The order of the low levels of He₄⁶⁺ (square, R = 1.25 bohr)

Two electrons move in the continuum around fixed nuclei: He(1), He(2), He(3) and He(4) go round a square of side R, where R = 1.25. In atomic units Ĥ = h₁ + h₂ + 1/r₁₂, with h = −∇²/2 − 2/r_He(1) − 2/r_He(2) − 2/r_He(3) − 2/r_He(4). Energies omit the nuclear repulsion, 4·4/1.25 + 2·4/1.768 ≈ 17.325. The point group is D4h, with He(1) at (0.88, 0, 0), He(2) at (0, 0.88, 0), He(3) at (−0.88, 0, 0) and He(4) at (0, −0.88, 0). Levels are numbered 1¹A₁g, 2¹A₁g, … in each sector. How much of their order can be proved?

Bounds are rounded outwards (lower ones down, upper ones up). Gaps come from the printed numbers.

The states of h below −1.57 are counted by the eigenvalues above 1 of its Birman–Schwinger kernel. Expanding that in 2024 Sturmians, with a bound on the rest, shows that eigenvalue number 29 is at most 0.956, so there are only 28: 5×a₁g + 5×eu + 2×b₁g + 3×a₂u + 2×b₂g + 2×eg + b₂u + b₁u. Gaussian orbitals |i⟩ approximate those, and 2×eu + 2×a₁g + b₂g + eg more allow for correlation. Bounds on their residuals prove h ≥ Σ eᵢ|i⟩⟨i| − 1.57(1 − P), where P projects on all 37. These are the main ones used below, with their radius about the centre of charge and their e:

orbital | √⟨r²⟩ | e
1a₁g | 0.909 | −7.296
1eu | 1.10 | −5.902
1b₁g | 1.24 | −4.607
1a₂u | 1.31 | −4.227
2a₁g | 1.7 | −3.539
1b₂g | 1.6 | −3.354
3a₁g | 1.8 | −3.001
1eg | 1.7 | −2.996
2eu | 2.2 | −2.770

Without repulsion a configuration has its bare energy, the sum of its e. A state with an electron outside P is only known to lie above −7.296 − 1.57 = −8.866, a ceiling on every bound from these orbitals. Bazley's projection restores part of the repulsion: by Cauchy–Schwarz, 1/r₁₂ is at least the operator that is (Q r₁₂ Q)⁻¹ on a set Q of configurations and 0 elsewhere, so that replacement lowers every level. Here Q holds all 1369 products, and the true Ĥ in the same space gives upper bounds (28 s). Each gap is relative to the level's distance below the one-electron ion at −7.295.

level | leading configuration (uncertified) | its bare energy | lower | upper | gap
1¹A₁g | (1a₁g)² 97% | −7.296 − 7.296 = −14.592 | −13.623 | −13.583 | 0.64%
1³Eu | 1a₁g 1eu over 99% | −7.296 − 5.902 = −13.198 | −12.503 | −12.493 | 0.19%
1¹Eu | 1a₁g 1eu 97% | −7.296 − 5.902 = −13.198 | −12.129 | −12.057 | 1.5%
1¹B₁g | 1a₁g 1b₁g 55% | −7.296 − 4.607 = −11.903 | −11.294 | −11.283 | 0.28%
1³B₁g | 1a₁g 1b₁g over 99% | −7.296 − 4.607 = −11.903 | −11.173 | −11.140 | 0.86%
1³A₂g | (1eu)² over 99% | −5.902 − 5.902 = −11.804 | −11.067 | −11.053 | 0.37%
1¹B₂g | (1eu)² 96% | −5.902 − 5.902 = −11.804 | −11.053 | −11.034 | 0.51%
2¹A₁g | (1eu)² 94% | −5.902 − 5.902 = −11.804 | −10.858 | −10.778 | 2.3%
1³A₂u | 1a₁g 1a₂u 99% | −7.296 − 4.227 = −11.523 | −10.845 | −10.818 | 0.77%
1¹A₂u | 1a₁g 1a₂u 97% | −7.296 − 4.227 = −11.523 | −10.728 | −10.662 | 2.0%
2¹B₁g | (1eu)² 53% | −5.902 − 5.902 = −11.804 | −10.636 | −10.470 | 5.2%
1³A₁g | 1a₁g 2a₁g 97% | −7.296 − 3.539 = −10.835 | −10.228 | −10.215 | 0.45%
3¹A₁g | 1a₁g 2a₁g 92% | −7.296 − 3.539 = −10.835 | −10.121 | −10.080 | 1.5%
1³B₂g | 1a₁g 1b₂g 98% | −7.296 − 3.354 = −10.650 | −10.018 | −10.001 | 0.63%
2¹B₂g | 1a₁g 1b₂g 94% | −7.296 − 3.354 = −10.650 | −9.948 | −9.901 | 1.8%
2³Eu | 1eu 1b₁g 98% | −5.902 − 4.607 = −10.509 | −9.891 | −9.871 | 0.78%
1¹Eg | 1a₁g 1eg 82% | −7.296 − 2.996 = −10.292 | −9.735 | −9.717 | 0.74%
1³Eg | 1a₁g 1eg 94% | −7.296 − 2.996 = −10.292 | −9.718 | −9.696 | 0.92%
2³A₁g | 1a₁g 3a₁g 97% | −7.296 − 3.001 = −10.297 | −9.717 | −9.691 | 1.1%
4¹A₁g | 1a₁g 3a₁g 93% | −7.296 − 3.001 = −10.297 | −9.690 | −9.650 | 1.7%
2¹Eu | 1a₁g 2eu 69% | −7.296 − 2.770 = −10.066 | −9.614 | −9.584 | 1.3%
3³Eu | 1a₁g 2eu 97% | −7.296 − 2.770 = −10.066 | −9.579 | −9.567 | 0.53%

The same calculation puts every other level at −9.522 or above, so exactly 9·1 + 3·2 + 6·3 + 4·6 = 57 states lie lower, counting each level's spin and spatial degeneracy. The proved order is 1¹A₁g < 1³Eu < 1¹Eu < 1¹B₁g < 1³B₁g < {1³A₂g, 1¹B₂g} < {2¹A₁g, 1³A₂u} < 1¹A₂u < 2¹B₁g < 1³A₁g < 3¹A₁g < 1³B₂g < 2¹B₂g < 2³Eu < {1¹Eg, 1³Eg, 2³A₁g} < 4¹A₁g < 2¹Eu < 3³Eu, with overlapping enclosures in braces. Repulsion puts 1¹A₂u below 2¹B₁g, although 1a₁g 1a₂u starts 0.281 above (1eu)².

Separate Temple–Lehmann bounds with correlated Gaussians narrow 1¹A₁g to [−13.5873234, −13.5873095], 1³Eu to [−12.4941093, −12.4940964], 1¹Eu to [−12.0651934, −12.0651742], 2¹A₁g to [−10.78798, −10.78771], 3¹A₁g to [−10.08665, −10.08623] and 4¹A₁g to [−9.6605, −9.6590]. That sharpens the order to 1¹A₁g < 1³Eu < 1¹Eu < 1¹B₁g < 1³B₁g < {1³A₂g, 1¹B₂g} < 1³A₂u < 2¹A₁g < 1¹A₂u < 2¹B₁g < 1³A₁g < 3¹A₁g < 1³B₂g < 2¹B₂g < 2³Eu < {1¹Eg, 1³Eg, 2³A₁g} < 4¹A₁g < 2¹Eu < 3³Eu.

Where one configuration makes up at least half of both a triplet and a singlet of the same symmetry, the best of these enclosures test Hund's rule. The means are those of the pure configuration in each spin:

configuration | levels | ⟨r₁₂⟩ | ⟨1/r₁₂⟩ | singlet − triplet | lower level
1a₁g 1eu | 1³Eu, 1¹Eu | 1.56, 1.06 | 0.719, 1.24 | [0.4289030, 0.4289351] | triplet
1a₁g 1b₁g | 1³B₁g, 1¹B₁g | 1.46, 1.39 | 0.775, 1.03 | [−0.154, −0.110] | singlet
1a₁g 1a₂u | 1³A₂u, 1¹A₂u | 1.59, 1.38 | 0.724, 0.918 | [0.090, 0.183] | triplet
1a₁g 2a₁g | 1³A₁g, 3¹A₁g | 1.80, 1.73 | 0.652, 0.833 | [0.12835, 0.14177] | triplet
1a₁g 1b₂g | 1³B₂g, 2¹B₂g | 1.73, 1.69 | 0.675, 0.773 | [0.053, 0.117] | triplet
1a₁g 1eg | 1³Eg, 1¹Eg | 1.85, 1.83 | 0.628, 0.682 | [−0.039, 0.001] | undecided
1a₁g 3a₁g | 2³A₁g, 4¹A₁g | 1.86, 1.85 | 0.620, 0.671 | [0.0305, 0.0580] | triplet
1a₁g 2eu | 3³Eu, 2¹Eu | 2.27, 2.26 | 0.519, 0.575 | [−0.047, −0.005] | singlet